The best order of 6 unequal ions in a quartic well

6 classical particles move on the x axis: 2 of kind A (charge q = 1, trap energy 0.25x⁴), 2 of kind B (charge q = 3, trap energy 0.75x⁴), 1 of kind C (charge q = 4, trap energy x⁴) and 1 of kind D (charge q = 6, trap energy 1.5x⁴). A pair at distance r adds qq′/r. Find the order in the ground state, and enclose its energy E₀.

Bounds, including the cost of other orders, are rounded outwards (lower ones down, upper ones up), and the closest rival's energy down and its slack up. Percentages come from the printed bounds.

In a fixed order each pair energy is convex in x′ − x, so it lies above its tangent at trial positions, a constant force qq′/r². The particles then decouple. With G the net force on one from the others, minimizing qx⁴/4 − Gx gives E ≥ E_trial − Σ [qx⁴/4 − Gx + ¾(G⁴/q)^(1/3)] for that whole order. Take ACBBDA at −2.2, −1.51, −0.61, 0.26, 1.35, 2.18. For each later particle, a row gives the distance, the pair energy and the force on that particle.
A₁ | 0.69, 5.7971, 8.402 | 1.59, 1.8868, 1.187 | 2.46, 1.2195, 0.496 | 3.55, 1.6901, 0.476 | 4.38, 0.2283, 0.052
C₂ | 0.9, 13.3333, 14.815 | 1.77, 6.7797, 3.83 | 2.86, 8.3916, 2.934 | 3.69, 1.084, 0.294
B₃ | 0.87, 10.3448, 11.891 | 1.96, 9.1837, 4.686 | 2.79, 1.0753, 0.385
B₄ | 1.09, 16.5138, 15.15 | 1.92, 1.5625, 0.814
D₅ | 0.83, 7.2289, 8.71
particle | G | qx³ | slack
A₁ | −10.613 | −10.648 | 4.22×10⁻⁵
C₂ | −13.471 | −13.772 | 0.00166
B₃ | −0.96 | −0.681 | 0.0107
B₄ | 0.253 | 0.053 | 0.0209
D₅ | 14.536 | 14.762 | 0.000783
A₆ | 10.255 | 10.36 | 0.000389
The rows' pair energies sum to 10.8218 + 29.5886 + 20.6038 + 18.0763 + 7.2289, and the trap adds 21.7911. The minimum for ACBBDA is therefore in [108.076, 108.111].

trial for ACBBDA | lower | upper | gap/E₀
equal spacing 0.9 from −2.35, matched to the equilibrium | 94 | 110 | 15%
equilibrium rounded to 0.1 | 103.8 | 108.4 | 4.3%
equilibrium rounded to 0.01 | 108.076 | 108.111 | 0.032%
equilibrium rounded to 0.001 | 108.10851 | 108.10899 | 0.00044%

The closest rival, ADABCB, taken at −2.176, −1.35, −0.535, 0.1, 1.032, 1.907, has the unbalanced forces −0.01, 0.035, −0.015, 0.006, −0.007, 0.004, so it can't go below its energy less its slack, 108.287 − 0.001 = 108.286. Certifying all 90 orders (up to reflection) at their equilibria, in interval arithmetic, took 0.08 s. The table has the lowest 14 and the highest two.
rank | order | spacings | E, at least
1 | ACBBDA | 0.69, 0.89, 0.87, 1.09, 0.83 | 108.10895
2 | ADABCB | 0.83, 0.81, 0.64, 0.93, 0.88 | 108.287
3 | ADABBC | 0.82, 0.81, 0.63, 0.84, 0.88 | 108.294
4 | ADBACB | 0.83, 1.07, 0.63, 0.68, 0.87 | 108.355
5 | ABCBDA | 0.61, 0.88, 0.97, 1.10, 0.83 | 108.400
6 | ADBABC | 0.82, 1.07, 0.62, 0.60, 0.87 | 108.414
7 | ACBBAD | 0.69, 0.88, 0.85, 0.62, 0.79 | 108.430
8 | ACBABD | 0.68, 0.88, 0.61, 0.61, 1.04 | 108.449
9 | ADACBB | 0.83, 0.83, 0.72, 0.92, 0.79 | 108.558
10 | ACABBD | 0.68, 0.64, 0.59, 0.85, 1.05 | 108.597
11 | ADBBAC | 0.83, 1.08, 0.86, 0.58, 0.64 | 108.600
12 | ABCABD | 0.61, 0.86, 0.69, 0.62, 1.05 | 108.653
13 | ABBCDA | 0.61, 0.79, 0.96, 1.20, 0.83 | 108.678
14 | ABCBAD | 0.61, 0.87, 0.94, 0.62, 0.80 | 108.689
89 | BAADBC | 0.55, 0.38, 0.78, 1.11, 0.89 | 110.51
90 | BAADCB | 0.56, 0.38, 0.78, 1.21, 0.89 | 110.60
The first equilibrium's energy is at most 108.10896. So 108.10895 ≤ E₀ ≤ 108.10896, and the ground state is ACBBDA. Any inequivalent order costs at least 0.17 more, about 0.16% of E₀.